NH₃⁹⁺ as a chain of two pairs, lowest π state: a lower bound from the local energy, built term by term

An electron moves around these fixed nuclei, with positions (x, y, z) in bohr:
  1: charge 7 at (0, 0, −0.03)
  2: charge 1 at (0, 0, 1.57)
  3: charge 1 at (0, 0, 3.97)
  4: charge 1 at (0, 0, 5.57)
E is the lowest level that is odd in x. In atomic units, without the constant repulsion between the nuclei, H = −∇²/2 + V, where V is the sum over the nuclei of −(charge)/(distance from the nucleus). The lowest such state is χ = x times a positive function, as it has no nodes beyond those that its symmetry forces. Since ∇²χ = 0, ∇²(χf) = χΔf, where Δf = ∇²f + 2∇χ·∇f/χ.
A variational calculation with many Gaussians gives E ≈ −7.152 (computed). The task is to prove a lower bound without a basis set.

Terms that are alike share a coefficient, and are written as sums:
  Σ is over all the nuclei
  Σ_A is over nucleus 1
  Σ_B is over nucleus 2
  Σ_C is over nucleus 3
  Σ_D is over nucleus 4
  Σ_K is over the pair (1, 2), 1.6 apart
  Σ_L is over the pair (3, 4), 1.6 apart
  Σ_M is over the pair (2, 3), 2.4 apart
Inside a sum, a is the electron's distance from the first nucleus and b from the second. So |∇a| = 1 and Δa = 4/a, and c = ∇a·∇b is the cosine of the angle between the directions to the two nuclei. Also r² = x² + y² + z².

The local energy of φ = χ exp(−S) is
  W = Hφ/φ = V + ΔS/2 − |∇S|²/2.
For any state ψ of this symmetry, integration by parts gives ⟨ψ|H − W|ψ⟩ = ∫|∇ψ − ψ∇φ/φ|²/2 ≥ 0, so E ≥ inf W (Barta's inequality). Here S must be finite inside the region. It may have cusps, but no kink across a surface, which would add a delta function to W. W is concave in the coefficients of S, so optimizing them is a convex problem with one constraint for each configuration, and only a few constraints are active. Adding a multiple of f to S changes W at the rate Δf/2 − ∇S·∇f. It can raise the best bound by at most its coefficient times the sum of these rates, weighted by the active constraints' Lagrange multipliers. Limits are for ε → 0⁺. Where W diverges, the constraint is that its leading coefficient is not negative, and the rates are those of that coefficient. The rates use the printed coefficients. Multipliers and optimized values are only computed. The multipliers add up to 1, apart from those where W diverges, and negligible ones are left out. “Proved” means that W ≥ the bound was verified for all configurations by interval arithmetic on boxes, with 1/r as a coordinate far away, and with each pole bounded through its coefficient. Proved bounds are rounded down, and the gaps and their percentages come from the bounds and E as printed.

Start with S = α Σ_A(a) + β Σ_B(a) + γ Σ_C(a) + δ Σ_D(a), a product of orbitals on all the nuclei. W's poles at the nuclei must not be negative, so α ≥ 7/2, β ≥ 1/2, γ ≥ 1/2 and δ ≥ 1/2. But far away all the ∇a are parallel, so |∇S|² tends to at least 25, and the best bound is only −25/2. S needs each cusp only near its own nucleus.

Each new term comes from a scan of simple ones, with additive constants sized from the variational calculation. Every candidate in turn is added, with all the coefficients roughly optimized, and one is picked by how close its bound comes to the computed E, with a penalty for a long formula. The other candidates shown are sampled afterwards, favouring those that gain, but leaving out any that beat it or nearly tie. Pairs of the candidates shown are tried too, though some may be skipped. A pair is kept only if it looks clearly better than those tried that include the term picked and have no tiny coefficient. The search also tries dropping a term that it added earlier. These tries are reported only when they are adopted.

Round 1. About 290 candidates are tried for a term ηf, including these:
  f = Σ_L((a − b)³), Δf = Σ_L(−12a²/b + 48a + 12b²/a − 48b − 12ac + 12bc).
  f = Σ_L(1/(a² + b²)), Δf = Σ_L(−20/(a² + b²)² + 8a²/(a² + b²)³ + 8b²/(a² + b²)³ + 16abc/(a² + b²)³).
  f = ln(Σ(exp(−2a))), for which, with m for the sum, ∇m = Σ((−2 exp(−2a))∇a), Δm = Σ((4 − 8/a) exp(−2a)) and Δf = Δm/m − |∇m|²/m².
  f = Σ_A(1/(0.1 + a²)), Δf = Σ_A(8a²/(0.1 + a²)³ − 10/(0.1 + a²)²).
  f = ln(Σ_A(exp(−8a)) + Σ_B(exp(−8a)) + Σ_C(exp(−8a)) + 0.1 Σ_D(exp(−8a))).
  f = Σ_M(1/(1 + ab)), Δf = Σ_M(−4a/(b(1 + ab)²) − 4b/(a(1 + ab)²) − 2c/(1 + ab)² + 2a²/(1 + ab)³ + 2b²/(1 + ab)³ + 4abc/(1 + ab)³).
  f = Σ_L(b/(0.2 + a)), Δf = Σ_L(4/(b(0.2 + a)) − 4b/(a(0.2 + a)²) − 2c/(0.2 + a)² + 2b/(0.2 + a)³).
With all the coefficients optimized again:
  f | best η | bound
  Σ_L((a − b)³) | no gain (meaning under about 1% of what is left to gain)
  Σ_L(1/(a² + b²)) | no gain
  ln(Σ(exp(−2a))) | −0.27 | −7.21
  Σ_A(1/(0.1 + a²)) | no gain
  ln(Σ_A(exp(−8a)) + Σ_B(exp(−8a)) + Σ_C(exp(−8a)) + 0.1 Σ_D(exp(−8a))) | −0.062 | −7.70
  Σ_M(1/(1 + ab)) | −2.4 | −7.27
  Σ_L(b/(0.2 + a)) | −0.30 | −10.19
Keep ln(Σ(exp(−2a))), so that S = α Σ_A(a) + β Σ_B(a) + γ Σ_C(a) + δ Σ_D(a) + η ln(Σ(exp(−2a))).
With η = −0.271, δ = 0.05, γ = 0.015, β = −0.012 and α = 3.008, E ≥ −7.211 is proved, which leaves a gap of 0.059 to the computed E.
At the optimum, the active constraints are:
  (1) (0.59, 0, 0.11), 0.61 from nucleus 1: multiplier 0.791
  (2) (0, 0, −0.47), 0.44 from nucleus 1: multiplier 0.19
  (3) (0, 0, 1.9), 0.33 from nucleus 2: multiplier 0.01
  (4) (0, 0, 4.3), 0.33 from nucleus 3: multiplier 0.009

Round 2. About 280 candidates are tried for a term ζf, including these:
  f = Σ_C(a²/(0.5 + a)), Δf = Σ_C(10/(0.5 + a) − 8a/(0.5 + a)² + 2a²/(0.5 + a)³).
  f = z²/(0.3 + r²)², Δf = 2/(0.3 + r²)² − 36z²/(0.3 + r²)³ + 24r²z²/(0.3 + r²)⁴.
  f = ln(30 Σ_A(exp(−4a)) + Σ_B(exp(−4a)) + Σ_C(exp(−4a)) + Σ_D(exp(−4a))).
  f = Σ_K(a/(a + b)), Δf = Σ_K(4/(a(a + b)) − 2(3 + c)/(a + b)² − 4a/(b(a + b)²) + 4a(1 + c)/(a + b)³).
  f = Σ_A(ln(1 + a²)), Δf = Σ_A(10/(1 + a²) − 4a²/(1 + a²)²).
  f = Σ_A(ln(0.1 + a²)), Δf = Σ_A(10/(0.1 + a²) − 4a²/(0.1 + a²)²).
  f = ln(Σ_A(exp(−2a)) + 0.03 Σ_B(exp(−2a)) + Σ_C(exp(−2a)) + Σ_D(exp(−2a))).
With all the coefficients optimized again:
  f | rates at (1), (2), (3), (4) | weighted sum | best ζ | bound
  Σ_C(a²/(0.5 + a)) | 0.669, −3.12, 4.25, 2.16 | −0.0017 | no gain
  z²/(0.3 + r²)² | 1.8, −18, 0.37, 0.065 | −2.0 | −0.00073 | −7.209
  ln(30 Σ_A(exp(−4a)) + Σ_B(exp(−4a)) + Σ_C(exp(−4a)) + Σ_D(exp(−4a))) | 0.74, −3.8, −9.5, −10 | −0.32 | −0.33 | −7.190
  Σ_K(a/(a + b)) | −0.25, 0.29, −0.87, 0.079 | −0.15 | −0.12 | −7.194
  Σ_A(ln(1 + a²)) | 0.18, 1.3, −2.1, −1.3 | 0.36 | 0.039 | −7.200
  Σ_A(ln(0.1 + a²)) | −1.7, 1.7, −2.7, −1.4 | −1.1 | −0.025 | −7.193
  ln(Σ_A(exp(−2a)) + 0.03 Σ_B(exp(−2a)) + Σ_C(exp(−2a)) + Σ_D(exp(−2a))) | 0.38, −1.9, −0.64, −5.1 | −0.11 | −0.74 | −7.186
Keep ln(Σ_A(exp(−2a)) + 0.03 Σ_B(exp(−2a)) + Σ_C(exp(−2a)) + Σ_D(exp(−2a))), so that S = α Σ_A(a) + β Σ_B(a) + γ Σ_C(a) + δ Σ_D(a) + η ln(Σ(exp(−2a))) + ζ ln(Σ_A(exp(−2a)) + 0.03 Σ_B(exp(−2a)) + Σ_C(exp(−2a)) + Σ_D(exp(−2a))).
With ζ = −0.7, η = −0.1, δ = −0.7, γ = 0.86, β = −0.098 and α = 1.927, E ≥ −7.188 is proved, which leaves a gap of 0.036.
At the optimum, the active constraints are:
  (1) (0.76, 0, 0.2), 0.79 from nucleus 1: multiplier 0.7
  (2) (0, 0, −0.34), 0.31 from nucleus 1: multiplier 0.24
  (3) (0, 0, 0.5), 0.53 from nucleus 1: multiplier 0.06

Round 3. About 280 candidates are tried for a term κf, including these:
  f = Σ_K(b/(2 + a)), Δf = Σ_K(4/(b(2 + a)) − 4b/(a(2 + a)²) − 2c/(2 + a)² + 2b/(2 + a)³).
  f = Σ_L((a − b)²/(a + b)²), Δf = Σ_L(8(a − b)/(a(a + b)²) − 8(a − b)/(b(a + b)²) + 4(1 − c)/(a + b)² − 8(a − b)²/(a(a + b)³) − 8(a − b)²/(b(a + b)³) + 12(1 + c)(a − b)²/(a + b)⁴).
  f = Σ_A(ln(1 + a²)).
  f = 1/(0.3 + r²), Δf = 8r²/(0.3 + r²)³ − 10/(0.3 + r²)².
  f = z/√(0.3 + r²), Δf = 3r²z/((0.3 + r²)²√(0.3 + r²)) − 7z/((0.3 + r²)√(0.3 + r²)).
Two more from the sample are left out, because their weighted sums of rates are unreliable.
With all the coefficients optimized again:
  f | rates at (1), (2), (3) | weighted sum | best κ | bound
  Σ_K(b/(2 + a)) | 0.393, −2.16, 2.20 | −0.11 | −0.25 | −7.168
  Σ_L((a − b)²/(a + b)²) | −0.0036, 0.030, −0.065 | 0.00078 | no gain
  Σ_A(ln(1 + a²)) | −0.810, 2.37, 0.808 | 0.050 | 0.030 | −7.186
  1/(0.3 + r²) | 3.8, −8.4, 0.48 | 0.67 | 0.0087 | −7.182
  z/√(0.3 + r²) | −0.88, 7.9, −5.9 | 0.93 | 0.032 | −7.164
Keep z/√(0.3 + r²), so that S = α Σ_A(a) + β Σ_B(a) + γ Σ_C(a) + δ Σ_D(a) + η ln(Σ(exp(−2a))) + ζ ln(Σ_A(exp(−2a)) + 0.03 Σ_B(exp(−2a)) + Σ_C(exp(−2a)) + Σ_D(exp(−2a))) + κz/√(0.3 + r²).
With κ = 0.032, ζ = −0.52, η = −0.054, δ = −0.2, γ = 0.309, β = 0.007 and α = 2.3601, E ≥ −7.1649 is proved, which leaves a gap of 0.013.

In all, S = 2.3601 Σ_A(a) + 0.007 Σ_B(a) + 0.309 Σ_C(a) − 0.2 Σ_D(a) − 0.054 ln(Σ(exp(−2a))) − 0.52 ln(Σ_A(exp(−2a)) + 0.03 Σ_B(exp(−2a)) + Σ_C(exp(−2a)) + Σ_D(exp(−2a))) + 0.032z/√(0.3 + r²)
gives E ≥ −7.1649. The gap is 0.18% of the binding energy, −E.